Proving Temple's hypothesis for ¹A₁, ³B₂ and ¹B₂ in C₃¹⁶⁺ (isosceles triangle with apex angle 90°, R = 0.5 bohr)

Two electrons move in the continuum around fixed nuclei: C(1) and C(3) are each a distance R from C(2), at an angle of 90°, where R = 0.5. In atomic units Ĥ = h₁ + h₂ + 1/r₁₂, with h = −∇²/2 − 6/r_C(1) − 6/r_C(2) − 6/r_C(3). Energies omit the nuclear repulsion, 2·36/0.5 + 36/0.7071 ≈ 194.912. The point group is C2v, with C(1) at (0, 0.35, −0.12), C(2) at (0, 0, 0.24) and C(3) at (0, −0.35, −0.12). In each of the sectors ¹A₁ (totally symmetric), ³B₂ (transforming like y) and ¹B₂, the levels are E₀ ≤ E₁ ≤ …, with each multiplet counted once. How much repulsion must a bound on E₁ keep for Temple's inequality to bound E₀?

Bounds are rounded outwards (lower ones and ρ down, upper ones up). Gaps and widths come from the printed numbers, and the gaps are rounded up.

For a normalized ψ of K symmetrized correlated Gaussians, λ = ⟨Ĥ⟩ is an upper bound and r = (Ĥ − λ)ψ is the residual. If λ < ρ ≤ E₁, then (Ĥ − E₀)(Ĥ − ρ) ≥ 0, which gives Temple's E₀ ≥ λ − ‖r‖²/(ρ − λ). Even with half its kinetic energy, h is certified to stay above −65. So with T the electrons' kinetic energy and any s > 0, Ĥ + c ≥ (T + s)/2 for c = 130 + s/2. Dividing the product by Ĥ + c discounts the residual's short wavelengths, and gives the weighted bound E₀ ≥ λ − μ(ρ + c)/(ρ − λ) for a certified μ ≥ 2⟨r|(T + s)⁻¹|r⟩. Both norms are rounded up far enough to cover the rounding of λ.

The states of h below −13.9 are counted by the eigenvalues above 1 of its Birman–Schwinger kernel. Expanding that in 1518 Sturmians, with a bound on the rest, shows that eigenvalue number 13 is at most 0.943, so there are only 12: 6×a₁ + 3×b₂ + 2×b₁ + a₂. Gaussian orbitals |i⟩ approximate those, and 2×b₁ + 5×a₁ + 3×b₂ + a₂ more, marked °, allow for correlation. Bounds on their residuals prove h ≥ Σ eᵢ|i⟩⟨i| − 13.9(1 − P), where P projects on all 23. These are the main ones used below, with their radius about the centre of charge, their mean inverse distance from each kind of centre (which shows where they sit) and their e:

orbital | √⟨r²⟩ | ⟨1/r_C(1)⟩ | ⟨1/r_C(2)⟩ | e
1a₁ | 0.338 | 2.80 | 4.62 | −44.843
1b₂ | 0.439 | 4.00 | 2.09 | −36.914
2a₁ | 0.424 | 3.05 | 4.19 | −33.975
3a₁ | 0.59 | 2.14 | 1.99 | −21.115
2b₂ | 0.63 | 1.89 | 2.14 | −18.744
5a₁ | 0.72 | 1.58 | 1.97 | −15.942
3b₂ | 0.91 | 1.56 | 1.26 | −15.452
6a₁ | 0.91 | 1.31 | 1.63 | −14.567
7a₁° | 0.66 | 2.47 | 2.23 | −10.414
4b₂° | 0.51 | 3.03 | 2.28 | −8.971
6b₂° | 0.80 | 2.71 | 1.67 | −5.385
11a₁° | 0.76 | 2.04 | 3.84 | −4.429

Without repulsion a configuration has its bare energy, the sum of its e. A state with an electron outside P is only known to lie above −44.843 − 13.9 = −58.743, a ceiling on every bound from these orbitals. Bazley's projection restores part of the repulsion: by Cauchy–Schwarz, 1/r₁₂ is at least the operator that is (Q r₁₂ Q)⁻¹ on a set Q of configurations and 0 elsewhere, so that replacement lowers every level. A bound is set either by an eigenvalue of the matrix inside Q or by something left outside. Q starts from the lowest two configurations. Each later step adds the lowest one outside if that holds the bound down, and otherwise the one that gains most at that step. The first few give a certificate: with their bare energies D on a diagonal and a rounded matrix M ≥ Q r₁₂ Q, completing squares in D + M⁻¹ − x leaves as many negative ones as there are eigenvalues below x. That is done with the exact M⁻¹ and shown rounded, without terms under 0.0005, and rounding M and x can leave it a little below the table's row for the same configurations. The conclusions use each table's last row, and not these short certificates. Each table also shows how far below λ the two bounds on E₀ fall with that ρ, rounded up.

¹A₁ has 11·12/2 (a₁⊗a₁) + 6·7/2 (b₂⊗b₂) + 4·5/2 (b₁⊗b₁) + 2·3/2 (a₂⊗a₂) = 100 configurations. With K = 256 (64 s), λ = −86.688326, ‖r‖² = 8.16, s = 20, c = 140 and μ = 3.23×10⁻⁵.

added to Q | its bare energy | ρ set by | ρ | ρ − λ | Temple gap | weighted gap
nothing |  | 1a₁ 2a₁ | −78.82 | 7.868326 | 1.04 | 0.000252
(1a₁)² | −44.843 − 44.843 = −89.686 | 1a₁ 2a₁ | −78.82 | 7.868326 | 1.04 | 0.000252
1a₁ 2a₁ | −44.843 − 33.975 = −78.818 | Q's matrix | −76.34 | 10.348326 | 0.789 | 0.000199
(1b₂)² | −36.914 − 36.914 = −73.828 | Q's matrix | −76.26 | 10.428326 | 0.783 | 0.000198
1a₁ 6a₁ | −44.843 − 14.567 = −59.410 | Q's matrix | −76.21 | 10.478326 | 0.779 | 0.000197
1a₁ 11a₁° | −44.843 − 4.429 = −49.272 | Q's matrix | −76.14 | 10.548326 | 0.774 | 0.000196
1a₁ 5a₁ | −44.843 − 15.942 = −60.785 | Q's matrix | −76.12 | 10.568326 | 0.773 | 0.000196
all 100 |  | Q's matrix | −75.84 | 10.848326 | 0.753 | 0.000192

Dropping the repulsion already gives ρ > λ. For the first three, with x = −76.256:

rows of M | rows of M⁻¹, to four decimals | diagonal of D + M⁻¹ − x
0.426  −0.077  0.091 | 2.4822  0.3520  −0.3329 | −10.9478
−0.077  0.420  −0.130 | 0.3520  2.6222  0.5709 | 0.0602
0.091  −0.130  0.541 | −0.3329  0.5709  2.0416 | 4.4696

The quadratic form is about −10.948(v₁ − 0.032v₂ + 0.030v₃)² + 4.480(v₃ + 0.125v₂)² + 0.0015v₂². Outside Q nothing is below (2a₁)² at −67.950, so E₁ ≥ −76.256.

³B₂ has 11·6 (a₁⊗b₂) + 4·2 (b₁⊗a₂) = 74 configurations. With K = 256 (70 s), λ = −79.938129, ‖r‖² = 7.33, s = 20, c = 140 and μ = 2.32×10⁻⁵.

added to Q | its bare energy | ρ set by | ρ | ρ − λ | Temple gap | weighted gap
nothing |  | 1b₂ 2a₁ | −70.89 | 9.048129 | 0.811 | 0.000178
1a₁ 1b₂ | −44.843 − 36.914 = −81.757 | 1b₂ 2a₁ | −70.89 | 9.048129 | 0.811 | 0.000178
1b₂ 2a₁ | −36.914 − 33.975 = −70.889 | Q's matrix | −69.35 | 10.588129 | 0.693 | 0.000155
2a₁ 3b₂ | −33.975 − 15.452 = −49.427 | Q's matrix | −69.33 | 10.608129 | 0.691 | 0.000155
2a₁ 6b₂° | −33.975 − 5.385 = −39.360 | Q's matrix | −69.31 | 10.628129 | 0.690 | 0.000155
1b₂ 6a₁ | −36.914 − 14.567 = −51.481 | Q's matrix | −69.30 | 10.638129 | 0.690 | 0.000155
1b₂ 11a₁° | −36.914 − 4.429 = −41.343 | Q's matrix | −69.28 | 10.658129 | 0.688 | 0.000154
all 74 |  | Q's matrix | −69.21 | 10.728129 | 0.684 | 0.000154

Dropping the repulsion already gives ρ > λ. For the first three, with x = −69.331:

rows of M | rows of M⁻¹, to four decimals | diagonal of D + M⁻¹ − x
0.615  −0.074  −0.016 | 1.6503  0.1914  0.0467 | −10.7757
−0.074  0.661  −0.094 | 0.1914  1.5566  0.1571 | −0.0014
−0.016  −0.094  0.951 | 0.0467  0.1571  1.0678 | 20.9718

The quadratic form is about 20.972(v₃ + 0.002v₁ + 0.007v₂)² − 10.776(v₁ − 0.018v₂)² + 0.0008v₂². Outside Q nothing is below 1a₁ 2b₂ at −63.587, so E₁ ≥ −69.331, against the table's −69.33.

¹B₂ has 11·6 (a₁⊗b₂) + 4·2 (b₁⊗a₂) = 74 configurations. With K = 256 (67 s), λ = −78.824414, ‖r‖² = 8.93, s = 20, c = 140 and μ = 3.36×10⁻⁵.

added to Q | its bare energy | ρ set by | ρ | ρ − λ | Temple gap | weighted gap
nothing |  | 1b₂ 2a₁ | −70.89 | 7.934414 | 1.13 | 0.000293
1a₁ 1b₂ | −44.843 − 36.914 = −81.757 | 1b₂ 2a₁ | −70.89 | 7.934414 | 1.13 | 0.000293
1b₂ 2a₁ | −36.914 − 33.975 = −70.889 | Q's matrix | −68.58 | 10.244414 | 0.872 | 0.000235
1a₁ 2b₂ | −44.843 − 18.744 = −63.587 | Q's matrix | −68.54 | 10.284414 | 0.869 | 0.000234
1b₂ 3a₁ | −36.914 − 21.115 = −58.029 | Q's matrix | −68.50 | 10.324414 | 0.865 | 0.000233
1b₂ 7a₁° | −36.914 − 10.414 = −47.328 | Q's matrix | −68.47 | 10.354414 | 0.863 | 0.000233
1a₁ 4b₂° | −44.843 − 8.971 = −53.814 | Q's matrix | −68.45 | 10.374414 | 0.861 | 0.000232
all 74 |  | Q's matrix | −68.15 | 10.674414 | 0.837 | 0.000227

Dropping the repulsion already gives ρ > λ. For the first three, with x = −68.54:

rows of M | rows of M⁻¹, to four decimals | diagonal of D + M⁻¹ − x
0.432  −0.110  0.034 | 2.4641  0.5706  −0.0507 | −10.7529
−0.110  0.467  −0.090 | 0.5706  2.3332  0.2983 | −0.0158
0.034  −0.090  0.639 | −0.0507  0.2983  1.6097 | 6.5627

The quadratic form is about −10.753(v₁ − 0.053v₂ + 0.005v₃)² + 6.563(v₃ + 0.045v₂)² + 0.0012v₂². Outside Q nothing is below 1a₁ 3b₂ at −60.295, so E₁ ≥ −68.54.

Below, E₀ is enclosed by λ and the smallest gap. Separate Ritz calculations bound E₁ from above. The width of E₀'s enclosure is given relative to the ionization energy (the ion's ground energy, from a separate trial function, less this level's upper bound: −44.838 + 86.688 = 41.850 for ¹A₁, −44.838 + 79.938 = 35.100 for ³B₂, −44.838 + 78.824 = 33.986 for ¹B₂).

sector | leading configurations of E₀ → E₁ (uncertified) | E₀ | width | E₁ | E₁ − E₀
¹A₁ | (1a₁)² (99%) → 1a₁ 2a₁ (96%) | [−86.688518, −86.688326] | 0.00046% | [−75.84, −75.556] | [10.848, 11.133]
³B₂ | 1a₁ 1b₂ (over 99%) → 1b₂ 2a₁ (over 99%) | [−79.938283, −79.938129] | 0.00044% | [−69.21, −69.173] | [10.728, 10.766]
¹B₂ | 1a₁ 1b₂ (99%) → 1b₂ 2a₁ (98%) | [−78.824641, −78.824414] | 0.00067% | [−68.15, −67.846] | [10.674, 10.979]

The second Ritz value of ψ's Gaussians, −75.551 in ¹A₁ and −69.163 in ³B₂, is above E₁ and would be a false ρ. The lowest triplet is ³B₂, as the same methods give ³A₁ ≥ −76.877, ³B₁ ≥ −66.671 and ³A₂ ≥ −59.994.